The mass polarization in the lowest ²P° level of Fe²³⁺, from bounds on energies

Fe²³⁺ has three electrons around a clamped point nucleus of charge Z = 26. In the continuum, H = Σᵢ(pᵢ²/2 − 26/rᵢ) + Σᵢ<ⱼ 1/rᵢⱼ hartree. The sector ²P° has spin 1/2, L = 1 and odd parity, with multiplets at E₁ ≤ E₂ ≤ …. Enclose the mean of A = Σᵢ<ⱼ pᵢ·pⱼ in the exact state at E₁.

Bounds, including those on the percentage change in the shift, are rounded outwards (lower ones down, upper ones up). Widths and that change come from the printed bounds.

Let E(s) be the lowest ²P° level of H + sA. Using the exact state as a trial function for it gives E(s) ≤ E₁ + s⟨A⟩. So an upper bound on E₁ and a lower bound on E(s) confine ⟨A⟩, from below if s > 0 and from above if s < 0. With 300 Gaussians exp(−Σ aᵢⱼ rᵢ·rⱼ) times one component of a vector u, with u linear in the rᵢ, projected on ²P°, E₁ ≤ −732.59969. That state has ⟨A⟩ = −41.57, which isn't a bound. A separate calculation gives E₁ ≥ −732.601 and E₂ ≥ −692.114.

With T the kinetic energy, (Σpᵢ)² ≥ 0 gives A ≥ −T, and Σ(pᵢ − pⱼ)² ≥ 0 gives A ≤ 2T. The virial theorem has ⟨T⟩ = −E₁, so for free −732.601 ≤ ⟨A⟩ ≤ 1465.202.

Temple's inequality for H + sA needs a lower bound ρ on its second level. The kinetic energy T + sA is at least (1 − s)T for s > 0, and (1 − 2|s|)T for s < 0. By dilation, −692.114 divided by the same factor will do. It sinks to −732.59969 at s = 0.055 and s = −0.028, which limits the steps. We reoptimize the Gaussians for each s, and use the form of the inequality that weights the residual by inverse kinetic energy, in ball arithmetic. The sixth column is the width of E(s)'s enclosure divided by the size of s.
s | ρ | E(s) ≤ | E(s) ≥ | ⟨A⟩ | width per step | seconds
−0.01 | −706.239 | −732.20851 | −732.21071 | ≤ −38.89 | 0.22 | 15
−0.003 | −696.292 | −732.47719 | −732.47871 | ≤ −40.32 | 0.51 | 15
−0.001 | −693.502 | −732.55837 | −732.55979 | ≤ −39.90 | 1.4 | 14
−0.0003 | −692.530 | −732.58724 | −732.58861 | ≤ −36.93 | 4.6 | 13
0.0003 | −692.322 | −732.61218 | −732.61354 | ≥ −46.17 | 4.5 | 13
0.001 | −692.807 | −732.64150 | −732.64288 | ≥ −43.19 | 1.4 | 14
0.003 | −694.197 | −732.72659 | −732.72805 | ≥ −42.79 | 0.49 | 15
0.01 | −699.106 | −733.03982 | −733.04164 | ≥ −44.20 | 0.18 | 14

The best steps are 0.003 and −0.003, so −42.79 ≤ ⟨A⟩ ≤ −40.32, a width of 0.34% of the kinetic energy. At s = 0 the same inequality gives E₁ ≥ −732.60105, a width of only 0.0014. The upper bounds at s = 0 and ±0.01 bend as −240s², so a step costs about 240|s| + 0.0014/|s|. That is least at |s| = 0.0024, where the two sides add up to 2.3, against the actual 2.5.

To first order a nucleus of mass M shifts the level by ⟨(Σpᵢ)²⟩/2M = (−E₁ + ⟨A⟩)/M. With −732.601 ≤ E₁ ≤ −732.59969, the numerator lies in [689.8, 692.3]. In this level, 1s²2p at large Z, the momenta are proved to be opposed on average, which takes 5.50 to 5.85% from the shift that reduced masses alone would give.